Half molecule, half atom: a lower bound for masses 1, 0.8 and 1/4 and charges −1, −1 and 1

In the 3D continuum (ħ = 1), three particles with masses 1, 0.8 and 1/4 and charges −1, −1 and 1 have
H = p₁²/2 + 5p₂²/8 + 2p₃² + 1/r₁₂ − 1/r₁₃ − 1/r₂₃.
E is the bottom of the spectrum at zero total momentum.

Final and intermediate bounds are rounded outwards (lower ones down, upper ones up), with their coefficients and those of P rounded in the safe direction. Gaps come from the printed bounds.

1. The split. H is the sum of a molecule with 1 and 2 fixed and an atom with 3 fixed, so E is at least the sum of their lowest energies:
H′ = 2p₃² + 0.8(1.05/r₁₂ − 1/r₁₃ − 1/r₂₃),
H″ = p₁²/2 + 5p₂²/8 + 0.16/r₁₂ − 1/(5r₁₃) − 1/(5r₂₃).
By scaling, H′ is at least (1/4)·0.8² times the least value of ε + 1.05/R, where ε is the lowest level of h = −∇²/2 − 1/r₁ − 1/r₂ with centres R apart.

2. The molecule at a few distances. Put ξ = (r₁ + r₂)/R, η = (r₂ − r₁)/R, x = η² and ψ = (ξ + c)^σ·e^(−pξ)P(x), with σ = 2R/(2p) − 1. Then hψ/ψ + 2p²/R² = (GP/P − f)/(2r₁r₂), where y = 1/(ξ + c),
f = σ[2pc + σ + 1 − 2(p(c² − 1) + cσ)y + (σ − 1)(c² − 1)y²] and GP = (1 − x)(p²P − 2P′ − 4xP″) + 4xP′.
By Barta's inequality, P > 0 and GP ≥ P·max f prove that h is at least −2p²/R². P comes from the power series, and a polynomial is nonnegative on [0, 1] if its coefficients' running sums are.
R = 1.1, p = 0.928: σ = 2.2/1.856 − 1 ≈ 0.18534, and c = 0.92 gives f ≤ 0.5362 − 0.0103y + 0.0232y² ≤ 0.5372 for 0 < y ≤ 1/1.92. P = 1 + 0.16x has GP − 0.5372P = 0.003984 + 0.15065344x − 0.13778944x² ≥ 0. So R²ε ≥ −1.722368.
R = 2.3, p = 1.66: σ = 4.6/3.32 − 1 ≈ 0.38554, and c = 0.9 gives f ≤ 1.687 − 0.024y + 0.046y² ≤ 1.688 for 0 < y ≤ 1/1.9. P = 1 + 0.53x + 0.08x² has GP − 1.688P = 0.0076 + 0.030228x + 0.22494x² − 0.220448x³ ≥ 0. So R²ε ≥ −5.5112.
R = 4.6, p = 2.83: σ = 9.2/5.66 − 1 ≈ 0.62544, and c = 0.9 gives f ≤ 4.203 − 0.031y + 0.045y² ≤ 4.203 for 0 < y ≤ 1/1.9. P = 1 + 1.9x + 0.88x² + 0.19x³ has GP − 4.203P = 0.0059 + 0.06231x + 0.032282x² + 1.655289x³ − 1.521691x⁴ ≥ 0. So R²ε ≥ −16.0178.
R = 8.6, p = 4.79: σ = 17.2/9.58 − 1 ≈ 0.79541, and c = 0.9 gives f ≤ 8.287 + 0.309y + 0.031y² ≤ 8.459 for 0 < y ≤ 1/1.9. P = 1 + 7.242x + 10.45x² + 6.473x³ + 2.248x⁴ + 0.51x⁵ has GP − 8.459P = 0.0011 + 0.0089942x + 0.0181228x² − 0.0257927x³ + 0.0013455x⁴ + 11.9090642x⁵ − 11.701491x⁶ ≥ 0. So R²ε ≥ −45.8882.

3. Between them. R²ε is concave, since in units of R the operator R²h is linear in R. So it lies above its chords, and for U = ε + 1.05/R:
R ≤ 0.75: the united atom gives R²ε ≥ −2R², and U ≥ −0.6.
0.75 to 1.1: R²ε ≥ 0.155 − 1.707R, so U ≥ 0.155/R² − 0.657/R ≥ −0.601, with the minimum at R = 0.75.
1.1 to 2.3: R²ε ≥ 1.751 − 3.158R, so U ≥ 1.751/R² − 2.108/R ≥ −0.635, with the minimum at R ≈ 1.66.
2.3 to 4.6: R²ε ≥ 4.997 − 4.569R, so U ≥ 4.997/R² − 3.519/R ≥ −0.620, with the minimum at R ≈ 2.84.
4.6 to 8.6: R²ε ≥ 18.335 − 7.468R, so U ≥ 18.335/R² − 6.418/R ≥ −0.562, with the minimum at R ≈ 5.71.
R ≥ 8.6: ε rises with R (Lieb and Simon), so U ≥ −45.8882/8.6² ≥ −0.621.
So H′ ≥ −(1/4)·0.8²·0.635 = −0.1016.

4. The atom. Without 0.16/r₁₂ the ground state is exp(−r₁₃/5 − 0.16r₂₃), at −0.02 − 0.016 = −0.036, and the next level is 0.012 higher. The bare ground state has ⟨r₁₂⟩ = 3/0.4 + 3/0.32 − (3·0.2² + 7·0.2·0.16 + 3·0.16²)/(2·0.36³) ≤ 12.37, so by Cauchy–Schwarz 0.16/r₁₂ is at least 0.16/12.37 times its projector. That lifts this one state and leaves the next level where it is.
H″ ≥ −0.036 + min(0.16/12.37, 0.012) = −0.024. Together, E ≥ −0.1016 − 0.024 = −0.1256.

5. Bazley's bound on the whole of H. With p₃² dropped, the bare state exp(−r₁₃ − 0.8r₂₃) has ⟨r₁₂⟩ ≤ 2.474, and the same projection gives E ≥ −0.9 + min(1/2.474, 0.3) = −0.6.

6. A trial state. Any state's mean energy bounds E from above. Put r₁₂ = x + y, r₁₃ = x + z, r₂₃ = y + z, with volume r₁₂r₁₃r₂₃ dx dy dz. For the weight exp(−αx − βy − γz), let Π = αβγ. In units of 1/Π³, the overlap (the integral of 1) is 2(α + β + γ)(αβ + αγ + βγ) − 4Π, and the integral of 1/r₁₂ is 2α²β² + (α + β + γ)Π. By parts, ψ = e^(−F) has ⟨p²⟩ = ⟨∇²F⟩/2. Take ψ = exp(−r₁₂/2 − 6r₁₃).
ψ² has (α, β, γ) = (13, 1, 12), Π = 156 and overlap 2·26·181 − 4·156 = 8788. 1/r₁₂ gives 2·13² + 4056 = 4394, 1/r₁₃ gives 2·156² + 4056 = 52728 and 1/r₂₃ gives 2·12² + 4056 = 4344.
Then p₁² gives (1/2)·4394 + 6·52728 = 318565, p₂² gives (1/2)·4394 = 2197 and p₃² gives 6·52728 = 316368. The kinetic energy is (1/2)·318565 + (5/8)·2197 + 2·316368 = 6347133/8 and the net attraction is −4394 + 52728 + 4344 = 52678.
Multiplying the exponents by λ gives ⟨H⟩ ≤ 90.29λ² − 5.994λ. At λ ≈ 0.03319, E ≤ −5.994²/(4·90.29) ≤ −0.0994. That fails to prove binding: an atom with the other particle far away does better, E ≤ −0.1.

Result: −0.1256 ≤ E ≤ −0.1. Relative to the separate atom's binding, 0.1, the gaps are 25.6% (molecule plus atom) and 500% (Bazley).

Second case. Three particles with masses 1, 0.8 and 1/4 and charges −1, −1 and 5/4 have
H = p₁²/2 + 5p₂²/8 + 2p₃² + 1/r₁₂ − 5/(4r₁₃) − 5/(4r₂₃).

1. The split.
H′ = 2p₃² + 0.975(1/r₁₂ − 1/r₁₃ − 1/r₂₃),
H″ = p₁²/2 + 5p₂²/8 + 1/(40r₁₂) − 0.275/r₁₃ − 0.275/r₂₃.
By scaling, H′ is at least (1/4)·0.975² times the least value of ε + 1/R, where ε is the lowest level of h = −∇²/2 − 1/r₁ − 1/r₂ with centres R apart.

2. The molecule at a few distances.
R = 1.1, p = 0.928: σ = 2.2/1.856 − 1 ≈ 0.18534, and c = 0.92 gives f ≤ 0.5362 − 0.0103y + 0.0232y² ≤ 0.5372 for 0 < y ≤ 1/1.92. P = 1 + 0.16x has GP − 0.5372P = 0.003984 + 0.15065344x − 0.13778944x² ≥ 0. So R²ε ≥ −1.722368.
R = 1.7, p = 1.31: σ = 3.4/2.62 − 1 ≈ 0.29771, and c = 0.9 gives f ≤ 1.089 − 0.011y + 0.040y² ≤ 1.095 for 0 < y ≤ 1/1.9. P = 1 + 0.3105x + 0.0283x² has GP − 1.095P = 0.0001 + 0.00015155x + 0.05072808x² − 0.04856563x³ ≥ 0. So R²ε ≥ −3.4322.
R = 2.9, p = 1.99: σ = 5.8/3.98 − 1 ≈ 0.45729, and c = 0.9 gives f ≤ 2.305 − 0.030y + 0.048y² ≤ 2.305 for 0 < y ≤ 1/1.9. P = 1 + 0.82x + 0.19x² has GP − 2.305P = 0.0151 + 0.037082x + 0.867187x² − 0.752419x³ ≥ 0. So R²ε ≥ −7.9202.
R = 5.2, p = 3.13: σ = 10.4/6.26 − 1 ≈ 0.66134, and c = 0.9 gives f ≤ 4.825 + 0.043y² ≤ 4.837 for 0 < y ≤ 1/1.9. P = 1 + 2.47x + 1.44x² + 0.39x³ has GP − 4.837P = 0.0199 − 0.005947x + 0.043913x² + 4.206825x³ − 3.820791x⁴ ≥ 0. So R²ε ≥ −19.5938.
R = 8.5, p = 4.78: σ = 17/9.56 − 1 ≈ 0.77824, and c = 0.9 gives f ≤ 8.080 + 0.324y + 0.033y² ≤ 8.260 for 0 < y ≤ 1/1.9. P = 1 + 7.29x + 10.6x² + 6.67x³ + 2.41x⁴ has GP − 8.260P = 0.0084 + 0.041036x − 0.027796x² + 0.291588x³ + 56.279216x⁴ − 55.064644x⁵ ≥ 0. So R²ε ≥ −45.6968.

3. Between them. R²ε is concave, since in units of R the operator R²h is linear in R. So it lies above its chords, and for U = ε + 1/R:
R ≤ 0.73: the united atom gives R²ε ≥ −2R², and U ≥ −0.631.
0.73 to 1.1: R²ε ≥ 0.229 − 1.775R, so U ≥ 0.229/R² − 0.775/R ≥ −0.632, with the minimum at R = 0.73.
1.1 to 1.7: R²ε ≥ 1.412 − 2.850R, so U ≥ 1.412/R² − 1.85/R ≥ −0.606, with the minimum at R ≈ 1.53.
1.7 to 2.9: R²ε ≥ 2.925 − 3.74R, so U ≥ 2.925/R² − 2.74/R ≥ −0.642, with the minimum at R ≈ 2.14.
2.9 to 5.2: R²ε ≥ 6.800 − 5.076R, so U ≥ 6.800/R² − 4.076/R ≥ −0.611, with the minimum at R ≈ 3.34.
5.2 to 8.5: R²ε ≥ 21.538 − 7.91R, so U ≥ 21.538/R² − 6.91/R ≥ −0.555, with the minimum at R ≈ 6.23.
R ≥ 8.5: ε rises with R (Lieb and Simon), so U ≥ −45.6968/8.5² ≥ −0.633.
So H′ ≥ −(1/4)·0.975²·0.642 ≥ −0.1526.

4. The atom. Without 1/(40r₁₂) the ground state is exp(−0.275r₁₃ − 0.22r₂₃), at −0.0378125 − 0.03025 = −0.0680625, and the next level is 0.0226875 higher. The bare ground state has ⟨r₁₂⟩ = 3/0.55 + 3/0.44 − (3·0.275² + 7·0.275·0.22 + 3·0.22²)/(2·0.495³) ≤ 8.994, so by Cauchy–Schwarz 1/(40r₁₂) is at least 0.025/8.994 times its projector.
H″ ≥ −0.0680625 + min(0.025/8.994, 0.0226875) ≥ −0.0653. Together, E ≥ −0.1526 − 0.0653 = −0.2179.

5. Bazley's bound on the whole of H. With p₃² dropped, the bare state exp(−5r₁₃/4 − r₂₃) has ⟨r₁₂⟩ ≤ 1.979, and the same projection gives E ≥ −45/32 + min(1/1.979, 15/32) = −0.9375.

6. A trial state. Take ψ = exp(−r₁₂/2 − 7r₁₃/2 − 5r₂₃/2).
ψ² has (α, β, γ) = (8, 6, 12), Π = 576 and overlap 2·26·216 − 4·576 = 8928. 1/r₁₂ gives 2·48² + 14976 = 19584, 1/r₁₃ gives 2·96² + 14976 = 33408 and 1/r₂₃ gives 2·72² + 14976 = 25344.
Then p₁² gives (1/2)·19584 + (7/2)·33408 = 126720, p₂² gives (1/2)·19584 + (5/2)·25344 = 73152 and p₃² gives (7/2)·33408 + (5/2)·25344 = 180288. The kinetic energy is (1/2)·126720 + (5/8)·73152 + 2·180288 = 469656 and the net attraction is −19584 + (5/4)·33408 + (5/4)·25344 = 53856.
Multiplying the exponents by λ gives ⟨H⟩ ≤ 52.605λ² − 6.0322λ. At λ ≈ 0.05733, E ≤ −6.0322²/(4·52.605) ≤ −0.1729.

Result: −0.2179 ≤ E ≤ −0.1729. Relative to the trial state's total binding, 0.1729, the gaps are 26.0% (molecule plus atom) and 442% (Bazley). A large basis gives −0.1884 (uncertified), 0.0295 above the lower bound and 0.0155 below the upper.